Anticommuting sets for an Ising–XXZ model on a pentagon

Each site has a spin ½ with Pauli matrices X, Y, Z, and a string is a product of these. Enclose the lowest eigenvalue E₀ of
  (a) H = Z₁Z₂ + Z₁Z₅ + Z₂Z₃ + Z₃Z₄ + Z₄Z₅ + X₁X₂ + Y₁Y₂ + X₃X₄ + Y₃Y₄
  (b) H = Z₁Z₂ + Z₁Z₅ + Z₂Z₃ + Z₃Z₄ + Z₄Z₅ + 2X₁X₂ + 2Y₁Y₂ + 2X₄X₅ + 2Y₄Y₅
  (c) H = 2Z₁Z₂ + 2Z₁Z₅ + 2Z₂Z₃ + 2Z₃Z₄ + 2Z₄Z₅ + 3X₁X₅ + 3Y₁Y₅ + 3X₂X₃ + 3Y₂Y₃

Bounds are rounded outwards (lower ones down, upper ones up). Percentages come from the rounded numbers as printed.

(a) Giving each term its own lowest eigenvalue, E₀ ≥ −9. These terms anticommute:
  Z₁Z₅ with X₁X₂, Y₁Y₂
  Z₂Z₃ with X₁X₂, Y₁Y₂, X₃X₄, Y₃Y₄
  Z₄Z₅ with X₃X₄, Y₃Y₄
A sum Σ aP of mutually anticommuting strings squares to Σ a², so it is at least −√(Σ a²). Splitting the terms into such groups,
  Y₁Y₂ + Z₁Z₅ ≥ −√(1 + 1) = −√2
  Z₂Z₃ + X₃X₄ ≥ −√(1 + 1) = −√2
  Y₃Y₄ + Z₄Z₅ ≥ −√(1 + 1) = −√2
  X₁X₂ + Z₁Z₂ + Z₃Z₄ ≥ −3 (term by term)
and E₀ ≥ −3 − 3√2 ≥ −7.2427.

Putting a = ⟨P⟩ gives Σ⟨P⟩² ≤ 1 on any such set. These inequalities can be added with weights, even where the sets overlap. The weighted sets
  4 × {Z₁Z₂}
  3 × {Z₂Z₃, X₁X₂}
  3 × {Z₂Z₃, X₃X₄}
  4 × {Z₃Z₄}
  2 × {Z₁Z₅, X₁X₂}
  5 × {Z₁Z₅, Y₁Y₂}
  2 × {Z₄Z₅, X₃X₄}
  5 × {Z₄Z₅, Y₃Y₄}
add up to 4⟨Z₁Z₂⟩² + 7⟨Z₁Z₅⟩² + 6⟨Z₂Z₃⟩² + 4⟨Z₃Z₄⟩² + 7⟨Z₄Z₅⟩² + 5⟨X₁X₂⟩² + 5⟨Y₁Y₂⟩² + 5⟨X₃X₄⟩² + 5⟨Y₃Y₄⟩² ≤ 28. By Cauchy–Schwarz, with each squared coupling divided by its coefficient in that sum,
  ⟨H⟩² ≤ 28·(1/4 + 1/7 + 1/6 + 1/4 + 1/7 + 1/5 + 1/5 + 1/5 + 1/5) = 736/15,
so E₀ ≥ −7.0048.

For an upper bound, start from the uniform mixture with Z₁Z₂ = Y₁Y₂ = X₃X₄ = Y₃Y₄ = −1. With c = cos θ and s = sin θ, U = exp(iθG/2) has U†PU = cP + i·sPG if P anticommutes with G. Apply U in turn for
  G = Y₃X₄Z₅, c₁ = 15/17, s₁ = −8/17
  G = Z₂X₃Y₄, c₂ = 40/41, s₂ = −9/41
  G = X₁Y₂Z₅, c₃ = 40/41, s₃ = −9/41
Only products of the fixed strings have nonzero means in the starting state, so ⟨Z₁Z₂⟩ = ⟨Z₃Z₄⟩ = −1, ⟨Z₁Z₅⟩ = c₂s₃ = −360/1681, ⟨Z₂Z₃⟩ = c₁s₂c₃ + s₁s₃ = −144/1681, ⟨Z₄Z₅⟩ = s₁c₂ = −320/697, ⟨X₁X₂⟩ = ⟨Y₁Y₂⟩ = −c₂c₃ = −1600/1681, ⟨X₃X₄⟩ = ⟨Y₃Y₄⟩ = −c₁c₂ = −600/697. This gives ⟨H⟩ = −1 − 360/1681 − 144/1681 − 1 − 320/697 − 1600/1681 − 1600/1681 − 600/697 − 600/697 ≤ −6.3842.

Hence −7.0048 ≤ E₀ ≤ −6.3842, a gap of 9.7% of the trial energy's depth below the spectrum's mean (at 0). Numerically (uncertified) E₀ ≈ −6.4186, so the lower bound has 94% of the slack.

(b) Term by term, E₀ ≥ −13. These terms anticommute:
  Z₁Z₅ with X₁X₂, Y₁Y₂, X₄X₅, Y₄Y₅
  Z₂Z₃ with X₁X₂, Y₁Y₂
  Z₃Z₄ with X₄X₅, Y₄Y₅
Grouping the terms,
  2Y₁Y₂ + Z₂Z₃ ≥ −√(4 + 1) = −√5
  Z₃Z₄ + 2X₄X₅ ≥ −√(1 + 4) = −√5
  Z₁Z₅ + 2Y₄Y₅ ≥ −√(1 + 4) = −√5
  2X₁X₂ + Z₁Z₂ + Z₄Z₅ ≥ −4 (term by term)
and E₀ ≥ −4 − 3√5 ≥ −10.7083.

The weighted sets
  2 × {Z₁Z₂}
  4 × {Z₂Z₃, X₁X₂}
  1 × {Z₂Z₃, Y₁Y₂}
  4 × {Z₃Z₄, X₄X₅}
  3 × {Z₁Z₅, Y₁Y₂}
  2 × {Z₄Z₅}
  1 × {Z₃Z₄, Y₄Y₅}
  3 × {Z₁Z₅, Y₄Y₅}
add up to 2⟨Z₁Z₂⟩² + 6⟨Z₁Z₅⟩² + 5⟨Z₂Z₃⟩² + 5⟨Z₃Z₄⟩² + 2⟨Z₄Z₅⟩² + 4⟨X₁X₂⟩² + 4⟨Y₁Y₂⟩² + 4⟨X₄X₅⟩² + 4⟨Y₄Y₅⟩² ≤ 20. By Cauchy–Schwarz,
  ⟨H⟩² ≤ 20·(1/2 + 1/6 + 1/5 + 1/5 + 1/2 + 4/4 + 4/4 + 4/4 + 4/4) = 334/3,
so E₀ ≥ −10.5515.

For an upper bound, take these blocks side by side (unnormalized, with Z = 1 on ↑):
  4|↑↓↓⟩ − 5|↓↑↓⟩ on sites 1, 2 and 3, with ⟨Z₁⟩ = ⟨Z₂Z₃⟩ = −9/41, ⟨Z₃⟩ = ⟨Z₁Z₂⟩ = −1, ⟨X₁X₂⟩ = ⟨Y₁Y₂⟩ = −40/41
  5|↑↓⟩ − 4|↓↑⟩ on sites 4 and 5, with ⟨Z₄⟩ = 9/41, ⟨Z₅⟩ = −9/41, ⟨X₄X₅⟩ = ⟨Y₄Y₅⟩ = −40/41, ⟨Z₄Z₅⟩ = −1
A term's mean is the product of its parts' means in the blocks. This gives ⟨H⟩ = −1 + (−9/41)·(−9/41) − 9/41 + (−1)·(9/41) − 1 + 2·(−40/41) + 2·(−40/41) + 2·(−40/41) + 2·(−40/41) ≤ −10.1957.

Hence −10.5515 ≤ E₀ ≤ −10.1957, a gap of 3.5% of the trial energy's depth below the spectrum's mean (at 0). Numerically E₀ ≈ −10.2544, so the lower bound has 84% of the slack.

(c) Term by term, E₀ ≥ −22. These terms anticommute:
  Z₁Z₂ with X₁X₅, Y₁Y₅, X₂X₃, Y₂Y₃
  Z₃Z₄ with X₂X₃, Y₂Y₃
  Z₄Z₅ with X₁X₅, Y₁Y₅
Grouping the terms,
  2Z₁Z₂ + 3X₂X₃ ≥ −√(4 + 9) = −√13
  3Y₂Y₃ + 2Z₃Z₄ ≥ −√(9 + 4) = −√13
  2Z₄Z₅ + 3Y₁Y₅ ≥ −√(4 + 9) = −√13
  2Z₂Z₃ + 3X₁X₅ + 2Z₁Z₅ ≥ −7 (term by term)
and E₀ ≥ −7 − 3√13 ≥ −17.8167.

The weighted sets
  2 × {Z₁Z₂, X₂X₃}
  2 × {Z₂Z₃}
  1 × {Z₃Z₄, X₂X₃}
  3 × {Z₃Z₄, Y₂Y₃}
  2 × {Z₁Z₂, X₁X₅}
  2 × {Z₁Z₅}
  1 × {Z₄Z₅, X₁X₅}
  3 × {Z₄Z₅, Y₁Y₅}
add up to 4⟨Z₁Z₂⟩² + 2⟨Z₁Z₅⟩² + 2⟨Z₂Z₃⟩² + 4⟨Z₃Z₄⟩² + 4⟨Z₄Z₅⟩² + 3⟨X₁X₅⟩² + 3⟨Y₁Y₅⟩² + 3⟨X₂X₃⟩² + 3⟨Y₂Y₃⟩² ≤ 16. By Cauchy–Schwarz,
  ⟨H⟩² ≤ 16·(4/4 + 4/2 + 4/2 + 4/4 + 4/4 + 9/3 + 9/3 + 9/3 + 9/3) = 304,
so E₀ ≥ −4√19 ≥ −17.4356.

For an upper bound, take these blocks side by side:
  3|↑↓⟩ − 4|↓↑⟩ on sites 1 and 5, with ⟨Z₁⟩ = −7/25, ⟨Z₅⟩ = 7/25, ⟨X₁X₅⟩ = ⟨Y₁Y₅⟩ = −24/25, ⟨Z₁Z₅⟩ = −1
  3|↑↓↓⟩ − 4|↓↑↓⟩ on sites 2, 3 and 4, with ⟨Z₂⟩ = ⟨Z₃Z₄⟩ = −7/25, ⟨Z₄⟩ = ⟨Z₂Z₃⟩ = −1, ⟨X₂X₃⟩ = ⟨Y₂Y₃⟩ = −24/25
This gives ⟨H⟩ = 2·(−7/25)·(−7/25) + 2·(−1) + 2·(−1) + 2·(−7/25) + 2·(−1)·(7/25) + 3·(−24/25) + 3·(−24/25) + 3·(−24/25) + 3·(−24/25) = −16.4832.

Hence −17.4356 ≤ E₀ ≤ −16.4832, a gap of 5.8% of the trial energy's depth below the spectrum's mean (at 0). Numerically E₀ ≈ −16.6343, so the lower bound has 84% of the slack.